Relaxation rate of a birth–death process with mate-limited reproduction

A count n = 0, 1, 2, … rises by one at rate b(n) = 4 + 0.5n²/(n + 2) (inflow + mate-limited reproduction) and falls by one at rate d(n) = 2n (decay). Bound the generator's gap Δ, with no cut-off on n.

Bounds are rounded outwards (lower ones down, upper ones up), and the constant B in Hardy's inequality is rounded up. Percentages come from the printed bounds.

For any observable f, the differences f(n+1) − f(n) decay under a tridiagonal matrix whose row n is −d(n), a(n) = b(n) + d(n+1), −b(n+1). Constants drop out, so its lowest level is Δ. A positive trial vector with successive ratios v(n) gives Chen's Barta-type bound Δ ≥ inf κ(n), κ = a(n) − d(n)/v(n−1) − b(n+1)v(n).
With v = 1, κ = (3n² + 15n + 22)/[2(n + 2)(n + 3)], and runs 11/6, 5/3, 1.6, 47/30, 65/42, 43/28, …. Its infimum is the limit n → ∞, so Δ ≥ 3/2.
With v = 51/50, κ = (149n³ + 8038n² + 37155n + 53550)/[5100(n + 2)(n + 3)], and runs 1.75, 1.616, 1.580, 1.578, 1.589, 1.607, …. Its least value is at n = 3, so Δ ≥ 1.57.

From π(n+1)/π(n) = b(n)/d(n+1), the equilibrium π runs 0.117, 0.234, 0.244, 0.183, 0.112, 0.060, 0.029, 0.013, 0.0054, 0.0022, …, with median 2. Hardy's inequality gives Δ ≥ 1/(4B), where B is the largest product of a tail's probability and the resistance Σ1/(πb) between it and the median. From the unrounded π, the largest on each side are 0.117 × 3.16 for n ≤ 0 and 0.222 × 2.03 for n ≥ 4. So Δ ≥ 1/(4 × 0.451) ≥ 0.554.

To force κ ≥ x, take p(n) = b(n+1)v(n) from the pivots p(n) = a(n) − x − b(n)d(n)/p(n−1):
n | b | d | a | p at x = 1.6, rounded down | at 1.62, up
0 | 4 | 0 | 6 | 4.4 | 4.38
1 | 25/6 | 2 | 49/6 | 4.67 | 4.65
2 | 4.5 | 4 | 10.5 | 5.04 | 5.01
3 | 4.9 | 6 | 12.9 | 5.46 | 5.42
4 | 16/3 | 8 | 46/3 | 5.91 | 5.85
5 | 81/14 | 10 | 249/14 | 6.39 | 6.28
6 | 6.25 | 12 | 20.25 | 6.91 | 6.69
7 | 121/18 | 14 | 409/18 | 7.5 | 7.04
8 | 7.2 | 16 | 25.2 | 8.24 | 7.22
9 | 169/22 | 18 | 609/22 | 9.3 | 6.92
10 | 49/6 | 20 | 181/6 | 11 | 4.95
11 | 225/26 | 22 | 849/26 | – | −7.42
As p(10) ≥ (5/4)b(11), continue with v = 5/4. Then κ(11 + j) − 1.6 ≥ (11j³ + 379j² + 4196j + 14744)/[40(j + 13)(j + 14)] ≥ 0, so Δ ≥ 1.6. The pivot −7.42 shows that a finite block has a level at or below 1.62, so Δ ≤ 1.62.

The same two tests, with x optimized:
pivots kept | tail v | Δ ≥ | Δ ≤ | width over the best upper bound | seconds
3 | 51/50 | 1.577 | 3.00 | 88% | 0.09
5 | 51/50 | 1.6066 | 2.09 | 30% | 0.09
8 | 51/50 | 1.6086 | 1.688 | 4.9% | 0.09
10 | 51/50 | 1.60980 | 1.629 | 1.2% | 0.09
13 | 51/50 | 1.61018 | 1.6118 | 0.10% | 0.09
15 | 51/50 | 1.61022 | 1.61048 | 0.016% | 0.09
18 | 51/50 | 1.61022 | 1.61024 | 0.0012% | 0.1

So 1.61022 ≤ Δ ≤ 1.61024, a width of 0.0012% of the upper bound. Hardy reaches 34% of that bound, and v = 51/50 reaches 98%. The test function n has ⟨b⟩/Var n ≈ 4.71/2.92, about 1.00 times that bound (uncertified).